Handy–Bessis bounds for the potential −4/r + 3r² + 2r⁴ (four dimensions, ℓ = 0)

A particle in four dimensions has H = p² + V(r), with V = −4/r + 3r² + 2r⁴ and ħ = 2m = 1. Its angular momentum is ℓ = 0. Bound the lowest level of this sector, E₀.

Bounds, including derived ones, are rounded outwards (lower ones down, upper ones up). Widths come from the printed numbers.

The reduced radial function u obeys −u″ + Uu = Eu, with U = 0.75r⁻² − 4r⁻¹ + 3r² + 2r⁴, and vanishes at the origin like r^(3/2). The lowest state has no node, so μₜ = ∫rᵗ Gu dr, with G = r^(3/2), are the moments of a positive measure. For a test function Gh, (H − E)Gh = GR with
  R = −h″ − 3r⁻¹h′ + (2r⁴ + 3r² − 4r⁻¹ − E)h.
At E = E₀, ∫GRu dr = 0. Taking h = rᵗ gives
  2μₜ₊₄ + 3μₜ₊₂ − Eμₜ − 4μₜ₋₁ − t(t + 2)μₜ₋₂ = 0
With μ₀ = 1, in terms of E, μ₁, μ₋₁, μ₂ and μ₃,
  μ₄ = 0.5E + 2μ₋₁ − 1.5μ₂
  μ₅ = 2 + 0.5Eμ₁ + 1.5μ₋₁ − 1.5μ₃
  μ₆ = 4 − 0.75E + 2μ₁ − 3μ₋₁ + 2.25μ₂ + 0.5Eμ₂
  μ₇ = −3 + 7.5μ₁ − 0.75Eμ₁ − 2.25μ₋₁ + 2μ₂ + 2.25μ₃ + 0.5Eμ₃

Their Hankel matrix must be positive, also when weighted by r⁻¹. For instance,
  μ₂μ₄ − μ₃² = 0.5Eμ₂ − 1.5μ₂² + 2μ₂μ₋₁ − μ₃² ≥ 0
  μ₃μ₅ − μ₄² = −0.25E² + 1.5Eμ₂ + 2μ₃ − 2Eμ₋₁ + 0.5Eμ₁μ₃ − 2.25μ₂² + 6μ₂μ₋₁ − 1.5μ₃² + 1.5μ₃μ₋₁ − 4μ₋₁² ≥ 0
Where that fails, some h has R > 0, which the integral above forbids at E₀. At E = −2,
  h = r² − 2.5r + 1.84
  h′ = 2r − 2.5
  h″ = 2
  R = 2r⁶ − 5r⁵ + 6.68r⁴ − 7.5r³ + 7.52r² − 9r + 5.68 + 0.14r⁻¹
R is positive for r > 0, with minimum 0.24 at r ≈ 1.17. As h > 0 too, the local energy E + R/h exceeds E, and E₀ > −2 (Barta).
At E = 4,
  h = r⁴ − 3r³ − r² + 10.5r − 8.38
  h′ = 4r³ − 9r² − 2r + 10.5
  h″ = 12r² − 18r − 2
  R = 2r⁸ − 6r⁷ + r⁶ + 12r⁵ − 23.76r⁴ + 39.5r³ − 33.14r² + 7r − 0.48 + 2.02r⁻¹
R is positive for r > 0, with minimum 0.035 at r ≈ 0.908. Here h changes sign at r ≈ 1.43. Kept only where h < 0, so that hR < 0, the test function is a trial state of energy below E, so E₀ < 4.
The table has the best bounds found as more moments are used, each with an exactly checked h. Diagonalization guides the search for E. The interval's width is relative to the first excitation energy in this sector, E₁ − E₀ ≈ 12.5.

moments up to | matrix size | E₀ | width | seconds
r⁴ | 3 | none | — | 0.02
r⁶ | 4 | ≥ −0.5 | — | 0.03
r⁸ | 5 | [2.3, 3.8] | 0.12 | 0.04
r¹⁰ | 6 | [2.87, 3.07] | 0.016 | 0.05
r¹² | 7 | [2.950, 2.977] | 0.0022 | 0.06
r¹⁴ | 8 | [2.9615, 2.9659] | 3.5×10⁻⁴ | 0.07
r¹⁶ | 9 | [2.96353, 2.96420] | 5.4×10⁻⁵ | 0.09
r²⁰ | 11 | [2.9638121, 2.963831] | 1.5×10⁻⁶ | 0.1
r²⁴ | 13 | [2.9638169, 2.9638175] | 4.8×10⁻⁸ | 0.2

With moments up to r¹⁰: without the matrix weighted by r⁻¹, only E₀ ≥ 2.87 is found. Any positive factor may multiply both the measure and the test function, which changes the recursion. With moments up to r¹⁰, and factors scaled to the diagonalized state's size:

factor | E₀ | width
exp(−r) | [2.930, 3.09] | 0.013
exp(−3r) | [2.89, 3.04] | 0.012
exp(−7r) | [2.76, 3.24] | 0.038
exp(−0.7r²) | [2.954, 2.9679] | 0.0011
exp(−2r²) | [2.952, 2.973] | 0.0017
exp(−5r²) | [−792.3, 4.8] | 64

With the factor exp(−0.7r²),
  R = −h″ + (2.8r − 3r⁻¹)h′ + (2r⁴ + 1.04r² + 5.6 − 4r⁻¹ − E)h
  2μₜ₊₄ + 1.04μₜ₊₂ + [2.8(t + 2) − E]μₜ − 4μₜ₋₁ − t(t + 2)μₜ₋₂ = 0
At E = 2.7,
  h = r⁴ − 4r³ + 8r² − 11.5r + 8.5
  h′ = 4r³ − 12r² + 16r − 11.5
  h″ = 12r² − 24r + 16
  R = 2r⁸ − 8r⁷ + 17.04r⁶ − 27.16r⁵ + 39.42r⁴ − 61.16r³ + 68.84r² − 37.55r + 6.65 + 0.5r⁻¹
R is positive for r > 0, with minimum 0.13 at r ≈ 0.607. Also h > 0, so E₀ > 2.7.
At E = 3.2,
  h = r⁴ + 100r³ − 700r² + 1900r − 1705
  h′ = 4r³ + 300r² − 1400r + 1900
  h″ = 12r² + 600r − 1400
  R = 2r⁸ + 200r⁷ − 1398.96r⁶ + 3904r⁵ − 4124.4r⁴ + 3052r³ − 7797.2r² + 11180r − 6092 + 1120r⁻¹
R is positive for r > 0, with minimum 9.6 at r ≈ 1.16. Here h changes sign at r ≈ 1.70, so E₀ < 3.2.

moments up to | E₀ with this factor | width | seconds
r⁴ | none | — | 0.02
r⁶ | [−0.2, 5.2] | 0.43 | 0.04
r⁸ | [2.79, 3.15] | 0.029 | 0.04
r¹⁰ | [2.954, 2.9679] | 0.0011 | 0.06
r¹² | [2.9628, 2.9666] | 3.0×10⁻⁴ | 0.06
r¹⁴ | [2.96358, 2.963863] | 2.3×10⁻⁵ | 0.08
r¹⁶ | [2.9638121, 2.963860] | 3.8×10⁻⁶ | 0.1
r²⁰ | [2.9638169, 2.9638177] | 6.4×10⁻⁸ | 0.2

Together, these bounds put E₀ in [2.9638169, 2.9638175].

Perturbation theory about the Coulomb potential −9/r, whose lowest state is r^(3/2) exp(−3r), multiplies that state by 1 + h₁ + h₂ + …, with
  h₁ = (1800r − 400r² − 320r³ − 105r⁴ − 72r⁵)/1080
  h₂ = (207392500r² − 63910000r³ − 27604500r⁴ + 16153200r⁵ + 9531900r⁶ + 13165200r⁷ + 5015115r⁸ + 1254960r⁹ + 326592r¹⁰)/146966400
Its partial sums, of the terms as rounded, compare with the best bounds on E₀ as follows.

order | energy term | sum | (sum − nearer bound)/(E₁ − E₀)
0 and 1 | 107/27 ≈ 3.963 | 3.963 | 0.080
2 | ≈ −2.956 | 1.007 | −0.16
3 | ≈ 27.382 | 28.389 | 2.0
4 | ≈ −796.535 | −768.146 | −62

Let E* be the lowest level for ℓ = 1. With test functions r^(5/2) exp(−0.7r²) h,
  R = −h″ + (2.8r − 5r⁻¹)h′ + (2r⁴ + 1.04r² + 8.4 − 4r⁻¹ − E)h
  2μₜ₊₄ + 1.04μₜ₊₂ + [2.8(t + 3) − E]μₜ − 4μₜ₋₁ − t(t + 4)μₜ₋₂ = 0
  μ₄ = −4.2 + 0.5E + 2μ₋₁ − 0.52μ₂
  μ₅ = 2 − 5.6μ₁ + 0.5Eμ₁ + 2.5μ₋₁ − 0.52μ₃
  μ₆ = (10230 − 325E + 2500μ₁ − 1300μ₋₁ − 8412μ₂ + 625Eμ₂)/1250
At E = 9.5,
  h = r² − 4r + 4.13
  h′ = 2r − 4
  h″ = 2
  R = 2r⁶ − 8r⁵ + 9.3r⁴ − 4.16r³ + 8.7952r² − 10.8r − 0.543 + 3.48r⁻¹
R is positive for r > 0, with minimum 0.072 at r ≈ 0.997. Also h > 0, so E* > 9.5.
At E = 10.14,
  h = r⁴ − 5.7r³ + 8r² + 5.6r − 13.7
  h′ = 4r³ − 17.1r² + 16r + 5.6
  h″ = 12r² − 34.2r + 16
  R = 2r⁸ − 11.4r⁷ + 17.04r⁶ + 5.272r⁵ − 9.62r⁴ − 36.138r³ + 7.432r² + 93.636r − 94.562 + 26.8r⁻¹
R is positive for r > 0, with minimum 0.066 at r ≈ 1.33. Here h changes sign at r ≈ 2.10, so E* < 10.14.
Moments up to r²⁰ put E* in [9.9869046, 9.9869066], and E* − E₀ in [7.0230871, 7.0230897].